Three-index conditions on a few orbitals: H₃PNH⁺, (7e, 7o)

The model geometry is Cs, with these bond lengths in Å: P–N 1.67; N–H1 1.03; P–H2, P–H4 1.40; P–H3 1.41. Angles: H3–P–N 121°, H2–P–N 106°, H1–N–P 120°. Dihedrals: H2–P–N–H1 123°, H3–P–N–H1 0°. H is the Coulomb Hamiltonian of 7 electrons in the 7 natural orbitals of a ²A″ CASSCF/cc-pVDZ solution, with 9 inner orbitals (8 a′, 1 a″) kept full. This finite model is defined by its integrals in double precision, and its lower bounds say nothing about the continuum.

Orbitals (Cs labels; main atomic weights):
1 (a′): σ(P–H2, P–H4); H2/H4 1s 32%, P 3p 26%, P 3s 18%
2 (a′): σ(N–H1); N 2p 45%, H1 1s 29%
3 (a″): σ(P–H2, P–H4); P 3p 49%, H2/H4 1s 47%
4 (a″): N 2p
5 (a′): σ*(P–H2, P–H4); H2/H4 1s 47%, P 3s 21%
6 (a′): σ*(N–H1); H1 1s 50%, N 2p 23%
7 (a″): σ*(P–H2, P–H4); H2/H4 1s 47%, P 3p 45%

The determinant Φ with occupations |2221000⟩ and unpaired spins up lies at −397.1927 hartree. E is H's lowest doublet eigenvalue, in millihartree (mEh) from there, and −E will be called the correlation energy. On which orbitals must T1 and T2′ be imposed to mend the DQG lower bound?

Energy bounds are rounded outwards (lower ones down, upper ones up). The gaps and percentages that follow come from the printed numbers.

⟨H⟩ is linear in the one- and two-electron density matrices (the moments), so its minimum under conditions that every state obeys is a lower bound, here certified in interval arithmetic. The minimizing moments are called the optimum. With annihilators a, occupations n = a†a and their total N, ⟨B†B⟩ ≥ 0 for any linear combination B of monomials aa (D), a†a† (Q) or a†a (G). For aaa (T1) or a†aa (T2), the three-electron terms cancel in ⟨B†B + BB†⟩ ≥ 0. T2′ is ⟨B†B + CC†⟩ ≥ 0, where C is of type a†aa and B adds single annihilators to it. With S_z = S = 1/2, the sum rules are ⟨X(N↑ − 4)⟩ = ⟨X(N↓ − 3)⟩ = ⟨XS₊⟩ = 0 for X = 1 or a†a.

Full CI (392 ²A″ functions) gives a state Ψ with the leading weights |2221000⟩ 0.970, |1211101⟩ 0.0053, |2021020⟩ 0.0048, |2201002⟩ 0.0032, |2201200⟩ 0.0022, |0221200⟩ 0.0018 and occupations 1.984, 1.980, 1.978, 1.000, 0.022, 0.019, 0.018. Ψ proves E ≤ −49.5008 and is numerically exact, so a lower bound's gap to that is its own slack. DQG gives E ≥ −51.443 in 1.1 s, a gap of 1.9422 mEh, or 3.9% of the correlation energy.

Restricted to k orbitals, T1 and T2′ are matrices with one row for each operator, or C(2k,3) + 2k C(2k,2) + 2k rows. The DQG optimum, with (uncertified) occupations 1.982, 1.979, 1.978, 1.001, 0.021, 0.019, 0.020, violates them by over 10⁻⁵ on 2 of the 21 pairs, 16 of the 35 triples and 35 of the 35 quadruples of orbitals. An eigenvalue is the least value of a condition's mean square over B with coefficients of norm 1. Each line below adds the conditions on one of the most violated sets to DQG, or on all sets of a size at once, as separate matrices.
orbitals | rows | lowest eigenvalue | E ≥ | DQG gap closed
{5,6} | 32 | −0.00097 | −51.441 | 0.1%
{4,7} | 32 | −0.00020 | −51.442 | 0.1%
{1,5,6} | 116 | −0.0013 | −51.439 | 0.2%
{2,5,6} | 116 | −0.0013 | −51.439 | 0.2%
{3,5,6} | 116 | −0.0011 | −51.440 | 0.2%
{1,2,5,6} | 288 | −0.0019 | −51.221 | 11%
{1,3,5,6} | 288 | −0.0015 | −51.436 | 0.4%
{2,3,5,6} | 288 | −0.0014 | −51.437 | 0.3%
{1,5,6,7} | 288 | −0.0014 | −51.387 | 2.9%
all pairs | 672 | – | −51.440 | 0.2%
all triples | 4060 | – | −51.373 | 3.6%

Now grow the best of those quadruples, 1 [σ(P–H2, P–H4)], 2 [σ(N–H1)], 5 [σ*(P–H2, P–H4)] and 6 [σ*(N–H1)], by adding each time the orbital that exposes the lowest eigenvalue. The DQG optimum violates T1 on the set. Take B₁ = a₆↓a₅↓a₁↑ and B₂ = a₆↓a₅↓a₂↑ (braces are anticommutators).
rounded mean of | Ψ | DQG
{B₁†, B₁} = n₁↑n₅↓n₆↓ + (1−n₁↑)(1−n₅↓)(1−n₆↓) = 1 − n₁↑ − n₅↓ − n₆↓ + n₁↑n₅↓ + n₁↑n₆↓ + n₅↓n₆↓ | 0.0026 | 0.0030
{B₂†, B₂} = n₂↑n₅↓n₆↓ + (1−n₂↑)(1−n₅↓)(1−n₆↓) | 0.0011 | 0.0002
{B₁†, B₂} = [n₅↓n₆↓ − (1−n₅↓)(1−n₆↓)]a†₁↑a₂↑ = −(1 − n₅↓ − n₆↓)a†₁↑a₂↑ | 0.0012 | 0.0015
In the last column the cross term's size exceeds the Cauchy–Schwarz limit √(0.0030×0.0002) = 0.0008. For B = B₁ − 2B₂, ⟨B†B + BB†⟩ = 0.0030 + 4×0.0002 − 4×0.0015 = −0.0022, against 0.0022 in Ψ.
The DQG optimum violates T2′ on the set. Take B₁ = a†₅↓a₆↑a₂↑ and B₂ = a†₆↓a₆↑a₁↑.
rounded mean of | Ψ | DQG
{B₁†, B₁} = n₂↑(1−n₅↓)n₆↑ + (1−n₂↑)n₅↓(1−n₆↑) = n₅↓ − n₂↑n₅↓ + n₂↑n₆↑ − n₅↓n₆↑ | 0.00358 | 0.00228
{B₂†, B₂} = n₁↑n₆↑(1−n₆↓) + (1−n₁↑)(1−n₆↑)n₆↓ | 0.00328 | 0.00109
{B₁†, B₂} = −[n₆↑ + (1−n₆↑)]a†₂↑a†₆↓a₅↓a₁↑ = −a†₂↑a†₆↓a₅↓a₁↑ | 0.00174 | 0.00193
In the last column the cross term's size exceeds the Cauchy–Schwarz limit √(0.00228×0.00109) = 0.00158. For B = B₁ − B₂, ⟨B†B + BB†⟩ = 0.00228 + 0.00109 − 2×0.00193 = −0.00049, against 0.00338 in Ψ. With 288 rows on {1,2,5,6} (1.0 s), E ≥ −51.221: 11% of the DQG gap is closed.

Adding orbital 3, 4 or 7 would expose an eigenvalue of −0.0010, −0.00065 or −0.0014, so 7 [σ*(P–H2, P–H4)] is next. The previous optimum violates T1 on the enlarged set. Take B₁ = a₇↑a₅↑a₂↓, B₂ = a₇↑a₆↑a₁↓ and B₃ = a₇↑a₆↑a₂↓.
rounded mean of | Ψ | optimum
{B₁†, B₁} = n₂↓n₅↑n₇↑ + (1−n₂↓)(1−n₅↑)(1−n₇↑) = 1 − n₂↓ − n₅↑ − n₇↑ + n₂↓n₅↑ + n₂↓n₇↑ + n₅↑n₇↑ | 0.00732 | 0.00536
{B₂†, B₂} = n₁↓n₆↑n₇↑ + (1−n₁↓)(1−n₆↑)(1−n₇↑) | 0.00418 | 0.00474
{B₃†, B₃} = n₂↓n₆↑n₇↑ + (1−n₂↓)(1−n₆↑)(1−n₇↑) | 0.00261 | 0.00206
{B₁†, B₂} = [n₇↑ + (1−n₇↑)]a†₂↓a†₅↑a₆↑a₁↓ = a†₂↓a†₅↑a₆↑a₁↓ | −0.00173 | −0.00157
{B₁†, B₃} = [n₂↓n₇↑ − (1−n₂↓)(1−n₇↑)]a†₅↑a₆↑ = −(1 − n₂↓ − n₇↑)a†₅↑a₆↑ | 0.00237 | 0.00203
{B₂†, B₃} = [n₆↑n₇↑ − (1−n₆↑)(1−n₇↑)]a†₁↓a₂↓ = −(1 − n₆↑ − n₇↑)a†₁↓a₂↓ | 0.00157 | 0.00256
For B = B₁ + B₂ − 2B₃, the last column gives ⟨B†B + BB†⟩ = 0.00536 + 0.00474 + 4×0.00206 − 2×0.00157 − 4×0.00203 − 4×0.00256 = −0.00316, against 0.00272 in Ψ.
The previous optimum violates T2′ on the enlarged set. Take B₁ = a†₆↓a₇↑a₅↑, B₂ = a†₅↓a₇↑a₆↑ and B₃ = a†₅↓a₇↑a₅↑.
rounded mean of | Ψ | optimum
{B₁†, B₁} = n₅↑(1−n₆↓)n₇↑ + (1−n₅↑)n₆↓(1−n₇↑) = n₆↓ − n₅↑n₆↓ + n₅↑n₇↑ − n₆↓n₇↑ | 0.00692 | 0.00581
{B₂†, B₂} = (1−n₅↓)n₆↑n₇↑ + n₅↓(1−n₆↑)(1−n₇↑) | 0.00530 | 0.00538
{B₃†, B₃} = n₅↑(1−n₅↓)n₇↑ + (1−n₅↑)n₅↓(1−n₇↑) | 0.00162 | 0.00126
{B₁†, B₂} = −[n₇↑ + (1−n₇↑)]a†₅↑a†₅↓a₆↓a₆↑ = −a†₅↑a†₅↓a₆↓a₆↑ | −0.00162 | −0.00183
{B₁†, B₃} = −[n₅↑n₇↑ − (1−n₅↑)(1−n₇↑)]a†₅↓a₆↓ = (1 − n₅↑ − n₇↑)a†₅↓a₆↓ | −0.00235 | −0.00230
{B₂†, B₃} = [(1−n₅↓)n₇↑ − n₅↓(1−n₇↑)]a†₆↑a₅↑ = −(n₅↓ − n₇↑)a†₆↑a₅↑ | −0.00131 | −0.00152
For B = B₁ + B₂ + 2B₃, the last column gives ⟨B†B + BB†⟩ = 0.00581 + 0.00538 + 4×0.00126 − 2×0.00183 − 4×0.00230 − 4×0.00152 = −0.00271, against 0.00082 in Ψ. With 580 rows on {1,2,5,6,7} (1.6 s), E ≥ −51.040: 21% of the DQG gap is closed.

Adding orbital 3 or 4 would expose an eigenvalue of −0.0018 or −0.0015, so 3 [σ(P–H2, P–H4)] is next. The previous optimum violates T1 on the enlarged set. Take B₁ = a₇↑a₆↑a₃↑ and B₂ = a₇↑a₅↑a₃↑.
rounded mean of | Ψ | optimum
{B₁†, B₁} = n₃↑n₆↑n₇↑ + (1−n₃↑)(1−n₆↑)(1−n₇↑) = 1 − n₃↑ − n₆↑ − n₇↑ + n₃↑n₆↑ + n₃↑n₇↑ + n₆↑n₇↑ | 0.00447 | 0.00397
{B₂†, B₂} = n₃↑n₅↑n₇↑ + (1−n₃↑)(1−n₅↑)(1−n₇↑) | 0.00048 | 0.00008
{B₁†, B₂} = [n₃↑n₇↑ − (1−n₃↑)(1−n₇↑)]a†₆↑a₅↑ = −(1 − n₃↑ − n₇↑)a†₆↑a₅↑ | −0.00144 | −0.00128
In the last column the cross term's size exceeds the Cauchy–Schwarz limit √(0.00397×0.00008) = 0.00056. For B = B₁ + 3B₂, ⟨B†B + BB†⟩ = 0.00397 + 9×0.00008 − 6×0.00128 = −0.00299, against 0.00015 in Ψ.
The previous optimum violates T2′ on the enlarged set. Take B₁ = a†₃↑a₃↓a₂↓ and B₂ = a†₃↑a₃↓a₁↓.
rounded mean of | Ψ | optimum
{B₁†, B₁} = n₂↓(1−n₃↑)n₃↓ + (1−n₂↓)n₃↑(1−n₃↓) = n₃↑ − n₂↓n₃↑ + n₂↓n₃↓ − n₃↑n₃↓ | 0.00336 | 0.00305
{B₂†, B₂} = n₁↓(1−n₃↑)n₃↓ + (1−n₁↓)n₃↑(1−n₃↓) | 0.00114 | 0.00064
{B₁†, B₂} = [(1−n₃↑)n₃↓ − n₃↑(1−n₃↓)]a†₂↓a₁↓ = −(n₃↑ − n₃↓)a†₂↓a₁↓ | −0.00180 | −0.00183
In the last column the cross term's size exceeds the Cauchy–Schwarz limit √(0.00305×0.00064) = 0.00140. For B = B₁ + 2B₂, ⟨B†B + BB†⟩ = 0.00305 + 4×0.00064 − 4×0.00183 = −0.00171, against 0.00072 in Ψ. With 1,024 rows on {1,2,3,5,6,7} (3.7 s), E ≥ −50.444: 51% of the DQG gap is closed.

Orbital 4 [N 2p] comes last. With 1,652 rows on {1,2,3,4,5,6,7} (11 s), E ≥ −49.5134: 99.4% of the DQG gap is closed, and 0.0126 mEh (0.025% of the correlation energy) is left.

So 6 of the 7 orbitals, with 62% of the rows, bring 52% of what all 7 gain.